A sum of squares for a Heisenberg magnet on a strip of four triangles

Site i has spin sᵢ and spin vector Sᵢ (ħ = 1). Enclose the lowest eigenvalue E₀ of
  (a) H = S₁·S₂ + S₁·S₃ + S₂·S₃ + S₂·S₄ + S₃·S₄ + S₃·S₅ + S₄·S₅ + S₄·S₆ + S₅·S₆, with all spins 1/2
  (b) H = 3S₁·S₂ + 2S₁·S₃ + S₂·S₃ + S₂·S₄ + S₃·S₄ + S₃·S₅ + S₄·S₅ + 2S₄·S₆ + 3S₅·S₆, with all spins 1/2

Bounds are rounded outwards (lower ones down, upper ones up). Percentages come from the rounded numbers as printed.

(a) The aim is to write the energy as a constant plus squares A†A, whose means cannot be negative. Write [i j] for 4Sᵢ·Sⱼ. For spins ½, [i j]² = 3 − 2[i j] and [i j][j k] + [j k][i j] = 2[i k]. H is unchanged by the site permutation (1 6)(2 5)(3 4). Average the ground state over the group that this generates, and write ≃ between operators that then have equal means. Let K = 4H ≃ 2[1 2] + 2[1 3] + 2[2 3] + 2[2 4] + [3 4], and take
  A₁ = 3[2 4] + 3[3 4] − 5[5 6]
    A₁² = 129 − 18[2 4] + 18[2 3] − 30[2 4][5 6] − 18[3 4] − 30[3 4][5 6] − 50[5 6] ≃ 129 − 18[2 4] + 18[2 3] − 30[1 2][3 5] − 18[3 4] − 30[1 2][3 4] − 50[1 2]
  A₂ = 12 − [2 5] + 4[3 5] + 3[5 6]
    A₂² = 222 − 26[2 5] + 64[3 5] + 54[5 6] − 8[2 3] − 6[2 6] + 24[3 6] ≃ 222 − 26[2 5] + 64[2 4] + 54[1 2] − 8[2 3] − 6[1 5] + 24[1 4]
  A₃ = 7 + [2 4] + [3 4] + 2[4 5] + 2[4 6] + [5 6]
    A₃² = 82 + 12[2 4] + 12[3 4] + 24[4 5] + 24[4 6] + 20[5 6] + 2[2 3] + 4[2 5] + 4[2 6] + 2[2 4][5 6] + 4[3 5] + 4[3 6] + 2[3 4][5 6] ≃ 82 + 16[2 4] + 12[3 4] + 26[2 3] + 24[1 3] + 20[1 2] + 4[2 5] + 4[1 5] + 2[1 2][3 5] + 4[1 4] + 2[1 2][3 4]
Let W = A₁² + 2A₂² + 15A₃², and compare it with the energy term by term:
operator | coefficient in W | in 180K
[1 2] | −50 + 2·54 + 15·20 = 358 | 360
[1 3] | 15·24 = 360 | 360
[2 3] | 18 + 2·(−8) + 15·26 = 392 | 360
[2 4] | −18 + 2·64 + 15·16 = 350 | 360
[3 4] | −18 + 15·12 = 162 | 180
[1 2][3 5] | −30 + 15·2 = 0 | 0
[1 2][3 4] | −30 + 15·2 = 0 | 0
[2 5] | 2·(−26) + 15·4 = 8 | 0
[1 5] | 2·(−6) + 15·4 = 48 | 0
[1 4] | 2·24 + 15·4 = 108 | 0
1 | 129 + 2·222 + 15·82 = 1803 | 0
So 180K ≃ W − 1803 + 2[1 2] − 32[2 3] + 10[2 4] + 18[3 4] − 8[2 5] − 48[1 5] − 108[1 4]. As ⟨W⟩ ≥ 0 and each bracket is −3 or 1, 4E₀ ≥ (−1803 − 6 − 32 − 30 − 54 − 8 − 48 − 108)/180 = −2089/180 ≥ −11.6056.

For an upper bound, take 3a + 3b − c, where a = (1,2)(3,5)(4,6), b = (1,3)(2,4)(5,6), c = (1,4)(2,5)(3,6) are products of singlets (↑↓ − ↓↑)/√2. Between two of them, Sᵢ·Sⱼ is −3/4 or 3/4 times the overlap if their bonds link i to j in an odd or even number of steps, and otherwise 0. So
  ⟨a|H|a⟩ = (3/4)(−1 − 1 − 1) = −9/4
  ⟨a|b⟩ = 1/4, ⟨a|H|b⟩ = (3/16)(−1 − 1 + 1 − 1 − 1 − 1 + 1 − 1 − 1) = −15/16
  ⟨a|c⟩ = 1/4, ⟨a|H|c⟩ = (3/16)(−1 − 1 + 1 + 1 + 1 − 1 − 1 − 1 + 1) = −3/16
  ⟨b|H|b⟩ = (3/4)(−1 − 1 − 1) = −9/4
  ⟨b|c⟩ = 1/4, ⟨b|H|c⟩ = (3/16)(1 − 1 − 1 − 1 + 1 + 1 + 1 − 1 − 1) = −3/16
  ⟨c|H|c⟩ = (3/4)(0) = 0
and ⟨H⟩ = [9·(−9/4) + 18·(−15/16) − 6·(−3/16) + 9·(−9/4) − 6·(−3/16)]/[9 + 18·(1/4) − 6·(1/4) + 9 − 6·(1/4) + 1] = −441/164 ≤ −2.6890.

Hence −2.9014 ≤ E₀ ≤ −2.6890, a gap of 7.9% of the trial energy's depth below the spectrum's mean (at 0). Numerically (uncertified) E₀ ≈ −2.7087, so the lower bound has 91% of the slack.

(b) Average as before. Let K = 4H ≃ 6[1 2] + 4[1 3] + 2[2 3] + 2[2 4] + [3 4], and take
  A₁ = 12 + 10[4 5] + 6[4 6] + 5[5 6]
    A₁² = 627 + 100[4 5] + 172[4 6] + 190[5 6] ≃ 627 + 100[2 3] + 172[1 3] + 190[1 2]
  A₂ = 6 + [3 5] + 2[5 6]
    A₂² = 51 + 10[3 5] + 16[5 6] + 4[3 6] ≃ 51 + 10[2 4] + 16[1 2] + 4[1 4]
  A₃ = 11 + 2[2 4] + 3[3 4] + [4 6]
    A₃² = 163 + 36[2 4] + 48[3 4] + 20[4 6] + 12[2 3] + 4[2 6] + 6[3 6] ≃ 163 + 36[2 4] + 48[3 4] + 20[1 3] + 12[2 3] + 4[1 5] + 6[1 4]
Let W = A₁² + 6A₂² + A₃²:
operator | in W | in 48K
[1 2] | 190 + 6·16 = 286 | 288
[1 3] | 172 + 20 = 192 | 192
[2 3] | 100 + 12 = 112 | 96
[2 4] | 6·10 + 36 = 96 | 96
[3 4] | 48 | 48
[1 4] | 6·4 + 6 = 30 | 0
[1 5] | 4 | 0
1 | 627 + 6·51 + 163 = 1096 | 0
So 48K ≃ W − 1096 + 2[1 2] − 16[2 3] − 30[1 4] − 4[1 5]. Thus 4E₀ ≥ (−1096 − 6 − 16 − 30 − 4)/48 = −24.

For an upper bound, take 3a + 2b + 2c, where a = (1,2)(3,4)(5,6), b = (1,2)(3,5)(4,6), c = (1,3)(2,4)(5,6). So
  ⟨a|H|a⟩ = (3/4)(−3 − 1 − 3) = −21/4
  ⟨a|b⟩ = 1/2, ⟨a|H|b⟩ = (3/8)(−3 − 1 − 1 + 1 − 2 − 3) = −27/8
  ⟨a|c⟩ = 1/2, ⟨a|H|c⟩ = (3/8)(−3 − 2 + 1 − 1 − 1 − 3) = −27/8
  ⟨b|H|b⟩ = (3/4)(−3 − 1 − 2) = −9/2
  ⟨b|c⟩ = 1/4, ⟨b|H|c⟩ = (3/16)(−3 − 2 + 1 − 1 − 1 − 1 + 1 − 2 − 3) = −33/16
  ⟨c|H|c⟩ = (3/4)(−2 − 1 − 3) = −9/2
and ⟨H⟩ = [9·(−21/4) + 12·(−27/8) + 12·(−27/8) + 4·(−9/2) + 8·(−33/16) + 4·(−9/2)]/[9 + 12·(1/2) + 12·(1/2) + 4 + 8·(1/4) + 4] = −723/124 ≤ −5.8306.

Hence −6 ≤ E₀ ≤ −5.8306, a gap of 2.9% of the trial energy's depth below the spectrum's mean (at 0). Numerically E₀ ≈ −5.8462, so the lower bound has 91% of the slack.